Six pairs in 10 random-matrix levels, with repulsive pairing

A grain has 10 twofold levels at ε₁, …, ε₁₀ = 0, 1.4, 2.4, 3.1, 3.5, 4.8, 6.1, 7, 7.8, 9. With b_i† creating a pair in level i and n_i = b_i†b_i = 0 or 1, H = Σ 2ε_i n_i − Σ G_ij b_i†b_j, where G_ij = −3 for all i and j. Bound the lowest energy E of 12 electrons that are all paired (210 states).

After allowing for any numerical error, bounds are rounded outwards (lower ones down, upper ones up). Gaps come from the printed numbers.

The best single filling of six levels gives E ≤ 30.4 + 18 = 48.4. Second-order perturbation theory lowers that by 3²/2.6 + 3²/4.4 + 3²/5.2 + 3²/6 + … (24 terms) ≈ 26.557, to 21.843, which the bounds below show to be under E. ⟨H⟩ is linear in the positive matrix P_ij = ⟨b_i†b_j⟩ of trace 6, and a single pair's energies are ≥ 0.57, 3.33, 5.28, 6.58, 8.33, …, so E ≥ 6·0.57 = 3.42. Yang's cap of 6·5/10 = 3 on P's eigenvalues gives E ≥ 3·0.57 + 3·3.33 ≥ 11.70.

Projected BCS gives E ≤ 41.876 and diagonalization gives E ≤ 41.116, a gain of 7.284 on the single filling, and gaps are shares of that. Minimizing ⟨H⟩ under more and more conditions that every state obeys (⪰ 0 marks a Gram matrix) gives lower bounds:
(1) P ⪰ 0, ⟨n_i⟩ ≤ 1 and Σ⟨n_i⟩ = 6 (55 moments, 30 ms): E ≥ 30.399, gap 147%. This optimum has |P(1,2)| = 0.25, above √((1 − ⟨n₁⟩)(1 − ⟨n₂⟩)) = √((1 − 1.00)(1 − 1.00)), which (2) forbids.
(2) Holes, ⟨b_i b_j†⟩ ⪰ 0 (55 moments, 30 ms): E ≥ 40.934, gap 2.5%.
(3) Positive density matrices for all 45 sets of two levels (100 moments, 0.1 s): E ≥ 40.934, no gain to these digits.
(4) ⟨n_i n_j⟩ ⪰ 0 and Σ_j ⟨n_i n_j⟩ = 6⟨n_i⟩ (100 moments, 0.2 s): E ≥ 40.961, gap 2.1%. This optimum violates (5), with the eigenvalue −0.048 at k = 7.
(5) The 20 matrices ⟨m b_i†b_j + (1 − m) b_j b_i†⟩ ⪰ 0, with m = n_k or 1 − n_k and i, j ≠ k (100 moments, 0.2 s): E ≥ 40.968, gap 2.0%.
(6) Both halves of (5) separately, with Σ_(k≠i,j) ⟨n_k b_i†b_j⟩ = 5 P_ij for i ≠ j (460 moments, 0.4 s): E ≥ 41.041, gap 1.0%.
At (5), dropping (2) gives 40.196, (3) gives 40.934 and (4) gives 40.934.

Some of the moments at some of these optima (uncertified), beside the trial states':
optimum | (1) | (2) | (4) | (6) | projected BCS | diagonalization
⟨n₁⟩ | 1.00 | 0.98 | 0.98 | 0.98 | 0.98 | 0.98
⟨n₃⟩ | 1.00 | 0.96 | 0.96 | 0.96 | 0.97 | 0.96
⟨n₄⟩ | 1.00 | 0.94 | 0.95 | 0.95 | 0.96 | 0.95
⟨n₅⟩ | 1.00 | 0.94 | 0.94 | 0.94 | 0.96 | 0.94
⟨n₆⟩ | 1.00 | 0.89 | 0.87 | 0.89 | 0.94 | 0.89
⟨n₇⟩ | 0.00 | 0.11 | 0.13 | 0.12 | 0.06 | 0.11
⟨n₈⟩ | 0.00 | 0.08 | 0.08 | 0.08 | 0.06 | 0.08
⟨n₉⟩ | 0.00 | 0.07 | 0.07 | 0.07 | 0.05 | 0.07
⟨n₁₀⟩ | 0.00 | 0.06 | 0.05 | 0.05 | 0.04 | 0.05
P(6,1) | −0.20 | 0.05 | 0.04 | 0.04 | 0.03 | 0.04
P(6,5) | −0.21 | 0.08 | 0.07 | 0.07 | 0.05 | 0.07
P(6,7) | 0.00 | −0.23 | −0.29 | −0.25 | −0.13 | −0.22
P(6,8) | 0.00 | −0.17 | −0.15 | −0.17 | −0.12 | −0.15
P(6,10) | 0.00 | −0.12 | −0.09 | −0.09 | −0.10 | −0.10
P's top eigenvalue | 1.26 | 1.49 | 1.46 | 1.45 | 1.31 | 1.43

So E is 41.041 to 41.116, with the lower bound from step (6), whose own certificate isn't printed. Other sectors are bounded by separate runs of step (6) and of the trial states. With levels 6 and 7 blocked by single electrons (energy 4.8 + 6.1) and five pairs in the rest, the total is 41.826 to 41.859. Breaking that pair changes the energy by 0.710 to 0.818, against 1.3 without interaction. With levels 5 and 7 blocked by single electrons (energy 3.5 + 6.1) and five pairs in the rest, the total is 42.933 to 42.977. Breaking that pair changes the energy by 1.817 to 1.936, against 2.6 without interaction.